Two coupled potential curves

(a) A particle on the line with two internal states has H = −d²/dx² + [[V₁, C], [C, V₂]] (ħ²/2m = 1), with V₁ = 4x² + x, V₂ = x² − x + 4 and C = x. Enclose its lowest energy E₀.
(b) As in (a), with V₁ = 4x² + 2x.
(c) As in (a), with V₁ = 4x² + 4x.

Bounds are rounded outwards (lower ones down, upper ones up). Gaps and percentages come from the rounded numbers as printed.

(a) Each channel obeys −d²/dx² ≥ W′ − W² with a W of its own. So with Uᵢ = Vᵢ + Wᵢ′ − Wᵢ², H ≥ E if U₁ > E and (U₁ − E)(U₂ − E) ≥ C² everywhere.

Take W₁ = W₂ = 3x/4 + 1/2, and E = 1/3. Then
  U₁ − E = 55x²/16 + x/4 + 1/6 = (3/32)(x + 4/3)² + 107x²/32
  U₂ − E = 7x²/16 − 7x/4 + 25/6
  (U₁ − E)(U₂ − E) − C² = 385x⁴/256 − 189x³/32 + 311x²/24 + 3x/4 + 25/36 = (385/256)x²(x − 108/55)² + (81/400)(x + 50/27)² + 11479x²/1650
so E₀ ≥ 1/3 > 0.333.

Take W₁ = 19x/10 + 1/4 and W₂ = x − 1/2, and E = 9/5. Then
  U₁ − E = 39x²/100 + x/20 + 3/80 = (1/60)(x + 3/2)² + 28x²/75
  U₂ − E = 59/20
  (U₁ − E)(U₂ − E) − C² = 301x²/2000 + 59x/400 + 177/1600 = (59/1200)(x + 3/2)² + 38x²/375
so E₀ ≥ 9/5 = 1.8.

Upper bound. Put exp(−a(x − bᵢ)²/2) in channel i, with overlap exp(−a(b₁ − b₂)²/4). For a = 2, b₁ = −1/6 and b₂ = 1, the channels' energies are 1 + 1 − 1/18 = 35/18 and 1 + 1/4 + 4 = 21/4, and their coupling is 5e^(−49/72)/12. So E₀ ≤ 259/72 − √((119/72)² + 25e^(−49/36)/144) < 1.932.

So 1.800 ≤ E₀ ≤ 1.932, a gap of 6.7% of the height above the lower adiabatic curve's minimum (1.96). Numerically (uncertified) E₀ ≈ 1.8902. On the same scale the lower bounds 0.333 and 1.800 miss it by 79% and 4.6%, and the upper by 2.1%.

(b) Take W₁ = W₂ = 2x/3 + 1/3, and E = 0. Then
  U₁ − E = 32x²/9 + 14x/9 + 5/9 = (32/9)(x + 7/32)² + 37/96
  U₂ − E = 5x²/9 − 13x/9 + 41/9
  (U₁ − E)(U₂ − E) − C² = 160x⁴/81 − 346x³/81 + 358x²/27 + 509x/81 + 205/81 = (x + 1/5)²[(160/81)(x − 41/32)² + 95425/7992] + (1183/53280)(x + 121/13)²
so E₀ ≥ 0.

Take W₁ = 19x/10 + 1/2 and W₂ = 4x/5 − 11/40, and E = 8/5. Then
  U₁ − E = 39x²/100 + x/10 + 1/20 = (1/20)(x + 1)² + 17x²/50
  U₂ − E = 9x²/25 − 14x/25 + 4999/1600
  (U₁ − E)(U₂ − E) − C² = 351x⁴/2500 − 114x³/625 + 28881x²/160000 + 4551x/16000 + 4999/32000 = (x + 1/3)²[(351/2500)(x − 115/117)² + 45431/249600] + (1/32)(x + 124/75)² + 25561/720000
so E₀ ≥ 8/5 = 1.6.

For a = 2, b₁ = −1/4 and b₂ = 1, the channels' energies are 1 + 1 − 1/4 = 7/4 and 1 + 1/4 + 4 = 21/4, and their coupling is 3e^(−25/32)/8. So E₀ ≤ 7/2 − √((7/4)² + 9e^(−25/16)/64) < 1.742.

So 1.600 ≤ E₀ ≤ 1.742, a gap of 7.2% of the height above the lower adiabatic curve's minimum (1.96). Numerically (uncertified) E₀ ≈ 1.6979. On the same scale the lower bounds 0.000 and 1.600 miss it by 87% and 5.0%, and the upper by 2.3%.

(c) Take W₁ = W₂ = 2x/3, and E = −2/3. Then
  U₁ − E = 32x²/9 + 4x + 4/3 = 3(x + 2/3)² + 5x²/9
  U₂ − E = 5x²/9 − x + 16/3
  (U₁ − E)(U₂ − E) − C² = 160x⁴/81 − 4x³/3 + 397x²/27 + 20x + 64/9 = (160/81)x²(x − 27/80)² + (225/16)(x + 32/45)² + 899x²/2160
so E₀ ≥ −2/3 > −0.667.

Take W₁ = 23x/12 + 1 and W₂ = 2x/3, and E = 5/6. Then
  U₁ − E = 47x²/144 + x/6 + 1/12 = (1/12)(x + 1)² + 35x²/144
  U₂ − E = 5x²/9 − x + 23/6
  (U₁ − E)(U₂ − E) − C² = 235x⁴/1296 − 101x³/432 + 113x²/864 + 5x/9 + 23/72 = (235/1296)(x² − 303x/470 − 3/4)² + (5329/32064)(x + 167/146)² + 151847x²/941880
so E₀ ≥ 5/6 > 0.833.

For a = 2, b₁ = −1/2 and b₂ = −1, the channels' energies are 1 + 1 − 1 = 1 and 1 + 1/4 + 6 = 29/4, and their coupling is −3e^(−1/8)/4. So E₀ ≤ 33/8 − √((25/8)² + 9e^(−1/4)/16) < 0.931.

So 0.833 ≤ E₀ ≤ 0.931, a gap of 5.0% of the height above the lower adiabatic curve's minimum (1.97). Numerically (uncertified) E₀ ≈ 0.9263. On the same scale the lower bounds −0.667 and 0.833 miss it by 81% and 4.7%, and the upper by 0.24%.